Effective mass along ∇y from the ground state's density, in a rectangular lattice with plane group p2mm

In the infinite continuum, H = −∇² + (∇²√ρ)/√ρ has ground state √ρ, where

ρ = 1 + 0.4 C₁ + 0.2 C₂
C₁ = cos x
C₂ = cos x cos y

The coordinates are the phases of the reciprocal basis vectors, in which ∇² = ∂x² + 0.5∂y². For small k along ∇y the lowest band is φ|k|². Bound φ = m/m*, which is also a mean-field condensate's superfluid fraction at this density.

Bounds are rounded outwards (lower ones down, upper ones up). Percentages come from the printed numbers.

For periodic u, the state √ρ exp(iκ(y + u)) has energy κ²J, where J = ⟨ρ|∇(y + u)|²⟩ is a mean over the cell. The best u is exact to order κ², so φ = min J/0.5. Term by term, 0.4 ≤ ρ ≤ 1.6, so φ ≥ 0.4. By Cauchy–Schwarz, any conserved current also gives a lower bound. A uniform one gives φ ≥ 1/⟨1/ρ⟩ ≥ 0.89, and straight streamlines (Leggett) the mean of each line's harmonic mean, φ ≥ 0.98. At fixed y, ρ averages to 1, so no u(y) improves on φ ≤ 1.

Any u has a residual r = ∇·ρ∇(y + u), and correcting it would lower J by exactly ⟨r (−∇·ρ∇)⁻¹ r⟩. Replacing ρ there by its extremes puts the minimum between J − R/0.4 and J − R/1.6, where R = ⟨r (−∇²)⁻¹ r⟩. These five waves are needed, with −∇²f = tf:

wave | t | mean square
f₁ = cos x sin y | 1.5 | 1/4
f₂ = sin y | 0.5 | 1/2
f₃ = sin 2y | 2 | 1/2
f₄ = cos 2x sin y | 4.5 | 1/4
f₅ = cos 2x sin 2y | 6 | 1/4

∇y·∇C₁ = 0 and ∇y·∇C₂ = −0.5 f₁. So u = 0 has r = −0.1 f₁ and R = 0.1²×(1/4)/1.5 ≈ 0.001667, giving 0.9916 ≤ φ ≤ 0.9980. Next vary u in f₁.

−∇·(C₁∇f₁) = (1/4) f₂ + (5/4) f₄
−∇·(C₂∇f₁) = (1/4) f₃ + (3/4) f₅

With coefficient c₁, J = 0.5 + 0.05 c₁ + 0.375 c₁². Near its minimum, u = −0.067 f₁ has J ≈ 0.498333 and
r = 0.0005 f₁ + 0.0067 f₂ + 0.00335 f₃ + 0.0335 f₄ + 0.01005 f₅.
Then R ≈ 0.000114 (its largest parts being 55% from f₄, 39% from f₂ and 3.7% from f₅), so 0.99609 ≤ φ ≤ 0.99653. The best u has the symmetry of ∇y·∇ρ, and all such waves up to a cutoff give:

symmetrized waves in u | J/0.5 ≤ | φ ≥ | φ ≤ | width/(1 − φ) | time
2 with t ≤ 1.5 | 0.99658 | 0.99621 | 0.99649 | 7.8% | 1 ms
6 with t ≤ 4.5 | 0.996431 | 0.996386 | 0.996420 | 0.95% | 5 ms
14 with t ≤ 12 | 0.9964094 | 0.9964077 | 0.9964090 | 0.036% | 0.8 ms
32 with t ≤ 27 | 0.99640861 | 0.99640859 | 0.99640861 | 0.00056% | 1 ms

So 1.00360433 ≤ m*/m ≤ 1.00360436. Second order in ρ − 1 gives 1 − 0.001667/0.5, which is provably too high, by about 7.2% of 1 − φ. Along ∇x, φ lies in [0.90753, 0.90754], so that direction is heavier.

Changing the modulation gives:

ρ | second order | certified φ
1 + 0.2 C₁ + 0.1 C₂ | 0.99917 | [0.99915, 0.99916]
1 + 0.2 C₂ | 0.99667 | [0.99665, 0.99666]
1 + 0.4 C₁ | 1 | 1